How a potential on O6 polarizes the rest of maleic anhydride

Maleic anhydride, C₄H₂O₃, is the planar ring O–C(O)–CH–CH–C(O), numbered 1 to 5 in that order, with O6 on C2 and O7 on C5. The ring atoms lie on a circle in the yz plane, with z pointing from its centre to O1 and numbers increasing from +z towards +y, and outside bonds are radial. Its bonds, and their symmetric copies, are O1–C2 = 1.38, C2–C3 = 1.49, C3–C4 = 1.35, C2–O6 = 1.19 and C–H = 1.09 Å. Ĥ is the Coulomb Hamiltonian of 8 π electrons (42 more are frozen) in 7 orbitals: π₁² π₂² π₃² π₄² of Hartree–Fock (RHF) in cc-pVDZ, and the 3 virtual π combinations closest to the STO-3G space. Its rounded integrals define a finite-basis problem, not the continuum one. Energies are in Eh, with totals counted from E(RHF) = −377.255 Eh. The Fock levels are π₁ −0.701 (45% on O1), π₂ −0.579 (31% each on O6 and O7), π₃ −0.506 (44% on O1), π₄ −0.438 (39% each on C3 and C4), π₅ 0.097 (22% each on C3 and C4), π₆ 0.280 (30% each on C2 and C5) and π₇ 0.330 (27% each on C3 and C4). Percentages are uncertified weights of orbitals on atoms and, below, of vectors in excitations i → a of the RHF determinant (only the largest are listed).

ψ is the lowest of 254 ¹A₁ states (in C₂v), with energy E₀. Let O_b be the number of π electrons on atom b, in Löwdin-orthogonalized projections of the valence STO-3G functions. Adding −εO_a to Ĥ, where a is O6, changes ⟨O_b⟩ by εR_b to first order. Bound R_b, first when b is O7. Bounds are rounded outwards. Widths are taken from the printed bounds; other table entries, intermediate steps and diagnostics use unrounded values.

As an exception, the self-response's ratio to the uncoupled one comes from the printed numbers. Its range is rounded outwards.

R_b = 2⟨f|K⁻¹|g⟩, where K = Ĥ − E₀, and f and g are the parts of O_aψ and O_bψ orthogonal to ψ. An untimed diagonalization, then verified, supplies ψ and the gap in K ⪰ Δ for each symmetry in which f has a part:
symmetry | states | lowest state | Δ | f consists of | ‖f‖ | ‖g‖ | ⟨f, g⟩
¹A₁ | 253 | 29% π₂ → π₅ | 0.378 | 34% π₂ → π₅ and 22% π₃ → π₆ | 0.3887 | 0.3887 | 0.1511
¹B₂ | 236 | 53% π₃ → π₅ | 0.341 | 32% π₂ → π₆ and 23% π₃ → π₅ | 0.4045 | 0.4045 | −0.1637

For any x and y, with residuals r = f − Kx and s = g − Ky, J = ⟨f, y⟩ + ⟨x, s⟩ is off by ⟨r|K⁻¹|s⟩. As ‖2K⁻¹ − 1/Δ‖ ≤ 1/Δ, R_b lies in 2J + (⟨r, s⟩ ± ‖r‖‖s‖)/Δ, summed over symmetries (Barnsley–Robinson). With x = y = 0 this is (0.1511 ± 0.3887×0.3887)/0.378 + (−0.1637 ± 0.4045×0.4045)/0.341 ≈ [−0.96, 0.80]. Taking x = f/ω, with f's mean excitation energy ω = 0.550 and 0.511, and y likewise, gives −0.0909 + (0.007274 ± 0.08529×0.08529)/0.378 + (−0.01260 ± 0.1123×0.1123)/0.341 ≈ [−0.17, −0.05]. Later rows make J stationary in larger spaces: the span of O_cψ over all atoms c, or excitations of the determinant. Widths are relative to the uncertified R_b = −0.114.
x and y | dimension | ms | 2J | centre shift | ± | R_b | relative width | R_a
x = y = 0 | 0 | 3 | 0 | −0.08 | 0.88 | [−0.96, 0.80] | 1540% | [0.00, 1.76]
x ∝ f, y ∝ g | 2 | 2 | −0.091 | −0.018 | 0.056 | [−0.17, −0.05] | 105% | [1.18, 1.31]
span of all O_cψ | 6 | 3 | −0.1061 | −0.0086 | 0.0352 | [−0.150, −0.079] | 62% | [1.218, 1.290]
singles | 12 | 4 | −0.09 | −0.049 | 0.436 | [−0.58, 0.30] | 772% | [0.94, 1.83]
up to doubles | 90 | 3 | −0.115 | −0.018 | 0.313 | [−0.45, 0.18] | 553% | [1.07, 1.71]
up to triples | 254 | 5 | −0.119 | 0.0094 | 0.0474 | [−0.158, −0.062] | 84% | [1.232, 1.328]
up to quadruples | 419 | 5 | −0.1145 | 0.001 | 0.0119 | [−0.126, −0.101] | 22% | [1.247, 1.272]
up to quintuples | 479 | 6 | −0.11408 | 0.00079 | 0.00098 | [−0.1143, −0.1123] | 1.8% | [1.2508, 1.2529]

2J is no bound off the diagonal: it is too high in the row 'x ∝ f, y ∝ g' and too low in 'up to doubles'. The 6 vectors made from the correlated ψ give an interval 8.9 times narrower than the 90 excitations of the determinant.

For all atoms, beside the uncertified sum over uncoupled RHF orbitals:
b | bonds from O6 | ⟨f, g⟩ | uncoupled | x ∝ f, y ∝ g | span of all O_cψ | up to quintuples | first of all the trial spaces to fix the sign
O6 | 0 | 0.3148 | 1.166 | [1.18, 1.31] | [1.218, 1.290] | [1.2508, 1.2529] | x ∝ f, y ∝ g
C2 | 1 | −0.2668 | −0.917 | [−0.989, −0.893] | [−0.978, −0.909] | [−0.9433, −0.9415] | x ∝ f, y ∝ g
O1 | 2 | −0.0198 | −0.083 | [−0.120, −0.082] | [−0.116, −0.088] | [−0.1020, −0.1006] | x ∝ f, y ∝ g
C3 | 2 | −0.0014 | 0.023 | [−0.038, 0.053] | [−0.021, 0.043] | [0.01084, 0.01109] | up to quadruples
C4 | 3 | −0.0142 | −0.115 | [−0.153, −0.061] | [−0.144, −0.081] | [−0.11123, −0.11097] | x ∝ f, y ∝ g
C5 | 3 | 0.0001 | −0.020 | [−0.040, 0.056] | [−0.026, 0.043] | [0.0043, 0.0061] | up to quintuples
O7 | 4 | −0.0125 | −0.054 | [−0.17, −0.05] | [−0.150, −0.079] | [−0.1143, −0.1123] | x ∝ f, y ∝ g

Alternation of the sign with the number of bonds provably fails at O1, C5 and O7. The uncoupled estimate has the wrong sign at C5. By the best bounds on R_a, the self-response is 1.07 to 1.08 times the uncoupled one.